Contact forces on a line: energy bounds for ABC with masses 3 : 3 : 4

Particles on a continuous line, at zero total momentum, have H = Σpᵢ²/2mᵢ − Σgᵢⱼ δ(xᵢ − xⱼ), with ħ = 1, masses m_A = 3, m_B = 3 and m_C = 4, and couplings g_AC = 4, g_BC = 0 and g_AB = 1, 2 or 5. Bound the bottom E of the spectrum of ABC, and test its stability.

Bounds given as decimals are rounded outwards (lower ones down, upper ones up), and decimal values of ε down. Percentages come from the printed numbers.

Pairs. If the kinetic energy is shared out as Σaᵢⱼpᵢⱼ², with pᵢⱼ conjugate to xᵢ − xⱼ, each attractive pair contributes at least −g²/4a. With μ the reduced mass, the naive a = 1/(4μ) drops the pairs' overall motion, and Hall and Post's a = (mᵢ + mⱼ)/(2μΣm) does not. Their optimized version also mixes spectators' momenta into each pᵢⱼ (particles are numbered alphabetically). Percentages are gaps to the best upper bound, relative to its size.
For g_AB = 1, the attractive pairs AB and AC get a = (1/6, 7/48) and E ≥ −3/2 − 192/7 = −405/14 (97%), or a = (1/5, 49/240) and E ≥ −5/4 − 960/49 ≥ −20.85 (42%). With p₁₂ = (p₁ − p₂)/2 + (797/1752)p₃ and p₁₃ = (p₁ − p₃)/2 − (5/148)p₂, the shares can be a = (0.24993, 0.29115), rounded down, and E ≥ −14.74 (0.53%).
For g_AB = 2, the attractive pairs AB and AC get a = (1/6, 7/48) and E ≥ −6 − 192/7 = −234/7 (93%), or a = (1/5, 49/240) and E ≥ −5 − 960/49 = −1205/49 (42%). With p₁₂ = (p₁ − p₂)/2 + (227/610)p₃ and p₁₃ = (p₁ − p₃)/2 + (7/170)p₂, the shares can be a = (0.2728, 0.2872), rounded down, and E ≥ −17.60 (1.9%).
For g_AB = 5, the attractive pairs AB and AC get a = (1/6, 7/48) and E ≥ −75/2 − 192/7 = −909/14 (90%), or a = (1/5, 49/240) and E ≥ −125/4 − 960/49 ≥ −50.85 (49%). With p₁₂ = (p₁ − p₂)/2 + (19/96)p₃ and p₁₃ = (p₁ − p₃)/2 + (12/53)p₂, the shares can be a = (0.3136, 0.2630), rounded down, and E ≥ −35.14 (3.1%).

Orderings. Cut space into the orderings of the particles, and split each contact's g into shares y and y′ for the two orderings that meet there. In one ordering, give the particles numbers u that step up by y from left to right. Completing the squares |∂ᵢΨ + 2mᵢuᵢΨ|², with Σmu shifted to 0, absorbs those shares and leaves the energy ε = −2[Σmu² − (Σmu)²/Σm], so E ≥ min ε. One choice is y = g/2. Another is Barta's, 2mᵢuᵢ = −∂ᵢ ln ψ for ψ = exp(−Σκᵢⱼ|xᵢ − xⱼ|) with κ = μg, and then ε is ψ's local energy. Mirror images are counted together.
For g_AB = 1, κ = 3/2 (AB), 48/7 (AC) and 0 (BC).
ordering | ε for y = g/2 | 2mu from ψ | its ε
ABC | −21/20 | −117/14, 3/2, 48/7 | −501/28
ACB | −84/5 | −117/14, 48/7, 3/2 | −501/28
BAC | −501/20 | −3/2, −75/14, 48/7 | −309/28
Halving is limited by BAC, where u = (0, 1/2, 5/2) and E ≥ −2[103/4 − (23/2)²/10] = −501/20 (71%). Barta's choice is limited by ABC, and gives E ≥ −501/28 (22%).
For g_AB = 2, κ = 3 (AB), 48/7 (AC) and 0 (BC).
ordering | ε for y = g/2 | 2mu from ψ | its ε
ABC | −21/5 | −69/7, 3, 48/7 | −165/7
ACB | −84/5 | −69/7, 48/7, 3 | −165/7
BAC | −33 | −3, −27/7, 48/7 | −69/7
Halving is limited by BAC, where u = (0, 1, 3) and E ≥ −2[39 − 15²/10] = −33 (91%). Barta's choice is limited by ABC, and gives E ≥ −165/7 (36%).
For g_AB = 5, κ = 15/2 (AB), 48/7 (AC) and 0 (BC).
ordering | ε for y = g/2 | 2mu from ψ | its ε
ABC | −105/4 | −201/14, 15/2, 48/7 | −1389/28
ACB | −84/5 | −201/14, 48/7, 15/2 | −1389/28
BAC | −1389/20 | −15/2, 9/14, 48/7 | −429/28
Halving is limited by BAC, where u = (0, 5/2, 9/2) and E ≥ −2[399/4 − (51/2)²/10] = −1389/20 (104%). Barta's choice is limited by ABC, and gives E ≥ −1389/28 (46%).

Best shares. Maximizing min ε, with y + y′ ≥ g at each contact, is a convex problem, whose solution is rounded here. The last column compares its multipliers with the orderings' probabilities in the best one-term trial state, each rounded so that they add up to 1. For g_AB = 1:
ordering | y | ε | probability
ABC | 1.567, 0.455 | −14.73 | 0.130 / 0.110
ACB | 2.023, −0.455 | −14.75 | 0.448 / 0.433
BAC | −0.567, 1.977 | −14.74 | 0.422 / 0.457
So E ≥ −14.75, and with six decimals in y, E ≥ −14.737 (0.50%, 0.05 s).
For g_AB = 2:
ordering | y | ε | probability
ABC | 1.92, 0.21 | −17.63 | 0.214 / 0.179
ACB | 2.13, −0.21 | −17.63 | 0.407 / 0.377
BAC | 0.08, 1.87 | −17.54 | 0.379 / 0.444
So E ≥ −17.63, and with six decimals in y, E ≥ −17.60 (1.9%, 0.02 s).
For g_AB = 5:
ordering | y | ε | probability
ABC | 3.05, −0.29 | −35.23 | 0.330 / 0.294
ACB | 2.75, 0.29 | −34.99 | 0.314 / 0.273
BAC | 1.95, 1.25 | −35.18 | 0.356 / 0.433
So E ≥ −35.23, and with six decimals in y, E ≥ −35.14 (3.1%, 0.01 s).

Upper bounds. The state exp(−Σ c × gap between neighbours) is continuous if each rate c depends only on the two groups that the gap separates, and an ordering then has weight Π1/c, as does its mirror image.
For g_AB = 1, ψ has c = 117/14 (A|BC), 3/2 (B|AC) and 48/7 (C|AB), and the weighted mean of its ε gives E ≤ −405/28. Rates (7.9, 1.9, 7.5) give −14.623, and a sum of six such terms gives −14.663 (1.2 s).
For g_AB = 2, ψ has c = 69/7 (A|BC), 3 (B|AC) and 48/7 (C|AB), and the weighted mean of its ε gives E ≤ −117/7. Rates (9.2, 3.7, 7.8) give −17.13, and a sum of six such terms gives −17.28 (1.5 s).
For g_AB = 5, ψ has c = 201/14 (A|BC), 15/2 (B|AC) and 48/7 (C|AB), and the weighted mean of its ε gives E ≤ −909/28. Rates (13, 8.8, 8.2) give −33.61, and a sum of six such terms gives −34.09 (2.0 s).

Result. The same method bounds the fragments, whose energies are the break-up thresholds. For g_AB = 1, −14.737 ≤ E ≤ −14.663. The thresholds obey E(AC) ≥ −96/7, E(AB) ≥ −3/4 and E(BC) ≥ 0, so ABC is stable by at least 0.94. For g_AB = 2, −17.60 ≤ E ≤ −17.28. The thresholds obey E(AC) ≥ −96/7, E(AB) ≥ −3 and E(BC) ≥ 0, so ABC is stable by at least 3.5. For g_AB = 5, −35.14 ≤ E ≤ −34.09. The thresholds obey E(AB) ≥ −75/4, E(AC) ≥ −96/7 and E(BC) ≥ 0, so ABC is stable by at least 15.